Ground-state bootstrap of coupled anharmonic modes

On the whole of ℝ², with ħ = 1, H = ½(p_x² + p_y²) + V and
  V = −0.5x² + x⁴ − y² + 0.5y⁴ − 0.5x²y + 2x²y² − xy².
Bound the ground energy E₀ on both sides.

Bounds, including derived ones, are rounded outwards (lower ones down, upper ones up). Widths and growth factors come from the printed numbers, and keep two significant digits.

The partial derivatives of V are
  V_x = 4x³ + 4xy² − xy − y² − x
  V_y = 4x²y + 2y³ − 0.5x² − 2xy − 2y
Stationarity, ⟨[H, O]⟩ = 0, gives
  O = xp_x: ⟨p_x²⟩ = 4⟨x⁴⟩ + 4⟨x²y²⟩ − ⟨x²y⟩ − ⟨xy²⟩ − ⟨x²⟩
  O = yp_y: ⟨p_y²⟩ = 4⟨x²y²⟩ + 2⟨y⁴⟩ − 0.5⟨x²y⟩ − 2⟨xy²⟩ − 2⟨y²⟩
  O = p_x: 4⟨x³⟩ + 4⟨xy²⟩ − ⟨xy⟩ − ⟨y²⟩ − ⟨x⟩ = 0
  O = p_y: 4⟨x²y⟩ + 2⟨y³⟩ − 0.5⟨x²⟩ − 2⟨xy⟩ − 2⟨y⟩ = 0
So E₀ = ⟨ε⟩, with ε = 3x⁴ + 6x²y² + 1.5y⁴ − 1.25x²y − 2.5xy² − x² − 2y².

Every state has ⟨O†O⟩ ≥ 0, and the ground state also has ⟨O†[H, O]⟩ ≥ 0, as O cannot lower its energy. For O = ∂_x + W, with a polynomial W, these are ⟨P⟩ ≥ 0 and ⟨N⟩ ≥ 0, where
  P = xV_x + W² − W_x, N = ½V_xx − 2WV_x + 0.5|∇W|², and likewise in the other variables.

From below:
  O = ∂_x − 0.4 + 1.6x + 0.3x² − 0.3xy + 0.1y²: P₁ = 4.09x⁴ − 0.18x³y + 4.15x²y² − 0.06xy³ + 0.01y⁴ + 0.96x³ − 1.96x²y − 0.68xy² + 1.32x² + 0.24xy − 0.08y² − 1.88x + 0.3y − 1.44
  O = ∂_y − 0.2 − 0.1x + 0.7y + 0.2x² − xy + 0.2y²: P₂ = 0.04x⁴ − 0.4x³y + 5.08x²y² − 0.4xy³ + 2.04y⁴ − 0.04x³ − 0.02x²y − 3.44xy² + 0.28y³ − 0.07x² + 0.26xy − 1.59y² + 1.04x − 0.68y − 0.66
  ε − 0.5P₁ − 0.5P₂ = 0.935x⁴ + 0.29x³y + 1.385x²y² + 0.23xy³ + 0.475y⁴ − 0.46x³ − 0.26x²y − 0.44xy² − 0.14y³ − 1.625x² − 0.25xy − 1.165y² + 0.42x + 0.19y + 1.05
This equals 0.26 + vᵀGv, where the positive pivots of G's Gaussian elimination show that it is a sum of squares:
  v = (y², xy, x², y, x, 1), G = [0.475, 0.115, 0.65, −0.07, −0.17, −0.6; 0.115, 0.085, 0.145, −0.05, −0.033, −0.15; 0.65, 0.145, 0.935, −0.097, −0.23, −0.85; −0.07, −0.05, −0.097, 0.035, 0.025, 0.095; −0.17, −0.033, −0.23, 0.025, 0.075, 0.21; −0.6, −0.15, −0.85, 0.095, 0.21, 0.79], pivots ≈ 0.48, 0.057, 0.043, 0.0039, 0.0048, 0.0090
Hence E₀ ≥ 0.26.

From above:
  O = ∂_x + 2.9x: N₃ = −23.2x⁴ − 23.2x²y² + 5.8x²y + 5.8xy² + 11.8x² + 2y² − 0.5y + 3.705
  O = ∂_y + 2y: N₄ = −16x²y² − 8y⁴ + 2x²y + 8xy² + 2x² + 11y² − x + 1
  −ε − 0.16N₃ − 0.2N₄ − 0.08V_x − 0.05V_y = 0.712x⁴ + 0.912x²y² + 0.1y⁴ − 0.32x³ − 0.278x²y − 0.348xy² − 0.1y³ − 1.263x² + 0.18xy − 0.44y² + 0.28x + 0.18y − 0.7928
This equals −1.51 + vᵀGv:
  v = (y², xy, x², y, x, 1), G = [0.1, 0, 0.248, −0.05, −0.0596, −0.255; 0, 0.416, 0, −0.1144, −0.0372, 0.052; 0.248, 0, 0.712, −0.1018, −0.16, −0.677; −0.05, −0.1144, −0.1018, 0.07, 0.038, 0.09; −0.0596, −0.0372, −0.16, 0.038, 0.091, 0.14; −0.255, 0.052, −0.677, 0.09, 0.14, 0.7172], pivots ≈ 0.10, 0.42, 0.097, 0.0085, 0.051, 0.017
Hence E₀ ≤ 1.51.

Give weight 1 to x and y and weight 2 to each momentum. Both conditions, for all O up to a total weight, and stationarity, for products of two such O, form a semidefinite program in the moments. Its least and greatest ⟨H⟩ bound E₀, and its duals are checked exactly. The width between the bounds is relative to the zero-point energy, E₀ − min V ≈ 1.54.

constraints | free moments | lower | upper | width | seconds
⟨V⟩ with position moments only | 14 | −0.7228 | none | — | 0.01
weight 2, without ⟨O†[H, O]⟩ ≥ 0 | 11 | 0.30 | none | — | 0.02
weight 2 (8 operators) | 17 | 0.30 | 1.37 | 0.69 | 0.04
weight 3 (16 operators) | 35 | 0.805 | 0.96 | 0.10 | 0.1
weight 4 (30 operators) | 52 | 0.81850 | 0.8233 | 0.0031 | 0.3
weight 5 (50 operators) | 85 | 0.81861807 | 0.818636 | 1.2×10⁻⁵ | 3
weight 6 (80 operators) | 115 | 0.81861856 | 0.81861868 | 7.8×10⁻⁸ | 11

Trial states give E₀ ≤ 0.845 (Hartree product) and E₀ ≤ 0.81861858 (44 oscillator states a variable). The bootstrap's upper bound passes the first at weight 4.

With constraints left out at weight 4, each bound's distance from the opposite end of the best interval, [0.81861856, 0.81861858], grows by the factor in brackets:

restriction | lower | upper
no product of two momenta | 0.81773 (×7.5) | 0.8250 (×1.4)
no O above weight 2 mixes variables | 0.789 (×250) | 0.97 (×32)
⟨O†O⟩ only without momenta | 0.55 (×2300) | 1.02 (×43)
⟨O†O⟩ only to weight 3 | 0.8107 (×67) | 0.892 (×16)
no O of weight 4 acts on x | 0.8138 (×41) | 0.901 (×18)

The same constraints bound other means. The further columns are uncertified.

mean of | certified at weight 4 | a loose optimum at weight 2, without ⟨O†[H, O]⟩ ≥ 0 | Hartree product state
x | [0.1156, 0.1181] | 0.14 | 0.13
y | [0.114, 0.125] | 0.047 | 0.12
x² | [0.2813, 0.2830] | 0.32 | 0.28
y² | [0.4905, 0.4978] | 0.86 | 0.48
xy | [0.0262, 0.0288] | 0.042 | 0.016
x⁴ | [0.2164, 0.2178] | 0.29 | 0.21
p_x² | [0.9706, 0.9745] | 0.84 | 0.98

The covariance of x and y is in [0.0114, 0.0157], so they are correlated. The variance of x is at least 0.267, so the dipole sum rule makes its polarizability at least 4 × 0.267² ≥ 0.285. The harmonic approximation min V + ½Σω, with min V ≈ −0.723 and ω ≈ 1.91, 2.25, gives 1.357, which is provably too high.